Is Seidl's plan optimal for two particles with a Lorentzian repulsion?

On a continuous line, the unit cells from x = 0 to 10 have constant densities ρ = A 0.5, B 0.4, C 0.3, D 0.2, E 0.1, F 0.1, G 0.1, H 0.1, J 0.1, K 0.1. Pairs at distance d repel with w = 36/(d² + 36). V is the least mean repulsion of any plan, a joint distribution of the 2 positions with density ρ.

Bounds on V are rounded outwards (lower ones down, upper ones up), and percentages come from the printed numbers. Numbers after “at least” are rounded down, and those after “within” up, as is the constant κ.

With ∫xρ = 6.5 and ∫x²ρ ≈ 36.67, the mean d² of a pair is at most 2(36.67 − 42.25/2) ≈ 31.1, which would need a fixed centre of mass. As w is falling and convex in d², V ≥ 0.536.

The running totals of ρ are 0.5, 0.9, 1.2, 1.4, 1.5, 1.6, 1.7, 1.8, 1.9, 2. Seidl's plan puts particles where they reach t and t + 1, for t uniform in (0, 1), moving linearly through
t | positions | repulsion, at the unrounded positions
0 | 0, 2.33 | 0.869
0.2 | 0.4, 3 | 0.842
0.4 | 0.8, 4 | 0.779
0.5 | 1, 5 | 0.692
0.6 | 1.25, 6 | 0.615
0.7 | 1.5, 7 | 0.543
0.8 | 1.75, 8 | 0.480
0.9 | 2, 9 | 0.424
1 | 2.33, 10 | 0.380
Integrating over t gives V ≤ 0.6661635. The plan would be optimal if w were convex in d, but w is concave below d ≈ 3.46. The tangent at d = 6 stays under w down to 0, and using it on that stretch makes w convex and gives V ≥ 0.6376507. The two differ because neighbours come within 2.34.

A plan on cell centres becomes a continuous one, with the same distances, when all particles slide together across their cells. This one gives V ≤ 0.6639:
probability | cells | d | repulsion, rounded
0.2 | AD | 3 | 0.8000
0.1 | AE | 4 | 0.6923
0.1 | AF | 5 | 0.5902
0.1 | AG | 6 | 0.5000
0.1 | BC | 1 | 0.9730
0.1 | BH | 6 | 0.5000
0.1 | BJ | 7 | 0.4235
0.1 | BK | 8 | 0.3600
0.1 | CC | 0 | 1.0000

For a lower bound, take any plan and round each coordinate up or down at random, independently and without bias, to a mesh of spacing h. That adds a variance of h²/6 on average, so if w″ ≤ κ the repulsion rises by at most κh²/6 for each pair. Here w″ peaks at d² = 36, and κ = 0.0139 suffices. Whatever the plan, each cell's weight goes equally to its ends, giving node occupations m. So for any potential u on the nodes, the rounded plan costs at least the mesh bound, Σmu + min(repulsion − Σu), minimized over all their configurations. For h = 1, with an optimal u rounded:
x = 0, 1, 2, 3, 4, 5, 6, 7, 8, 9, 10: m = 0.25, 0.45, 0.35, 0.25, 0.15, 0.1, 0.1, 0.1, 0.1, 0.1, 0.05; u = 0.467, 0.567, 0.64, 0.613, 0.5053, 0.4031, 0.3031, 0.213, 0.1365, 0.0635, 0
Rounded down, Σmu is 0.93686 and the minimum is −0.28003, with particles at 2 and 3.

Finer meshes, with upper bounds from sliding plans across cells of side h (the best of which stands for V in gap/V), give
h | nodes | mesh bound | κh²/6, rounded up | V ≥ | V ≤ | gap/V | time
1 | 11 | 0.6568 | 0.0024 | 0.6544 | 0.6639 | 1.4% | 0.01 s
1/2 | 21 | 0.65864 | 0.00058 | 0.65806 | 0.66067 | 0.40% | 0.01 s
1/4 | 41 | 0.65913 | 0.00015 | 0.65898 | 0.65976 | 0.12% | 0.02 s
1/8 | 81 | 0.659340 | 0.000037 | 0.659303 | 0.659453 | 0.023% | 0.03 s
1/16 | 161 | 0.659368 | 0.000010 | 0.659358 | 0.659398 | 0.0061% | 0.06 s
1/32 | 321 | 0.6593768 | 0.0000023 | 0.6593745 | 0.6593842 | 0.0015% | 0.1 s

In the finest mesh plan, particles can coincide, and the centre of mass has variance 1.7, against 2.3 in Seidl's. A particle's mean distance to its nearest neighbour, by its cell, is (uncertified)
cell | A | B | C | D | E | F | G | H | J | K
Seidl's plan | 2.87 | 5.50 | 4.09 | 2.90 | 3.60 | 4.37 | 5.12 | 5.88 | 6.62 | 7.33
mesh plan | 3.98 | 5.86 | 0.65 | 3.23 | 4.11 | 4.83 | 5.56 | 6.28 | 7.03 | 7.78

The best of these bounds are 0.6593745 ≤ V ≤ 0.6593842, so Seidl's plan is too high by at least 1.0%. Changing the range in w = s/(d² + s), and taking the better of the mesh h = 1/16 and the bounds from Seidl's plan:
s | V ≥ | V ≤ | Seidl's plan | which is
4 | 0.2242 | 0.2243 | 0.2243 | optimal, as the tangent at d = 2 leaves w unchanged at all its distances
12.25 | 0.438658 | 0.438699 | 0.438699 | within 0.0094%, but not proved optimal
90.25 | 0.8038 | 0.8040 | 0.8200 | too high by at least 1.9%
324 | 0.92632 | 0.92634 | 0.93847 | too high by at least 1.3%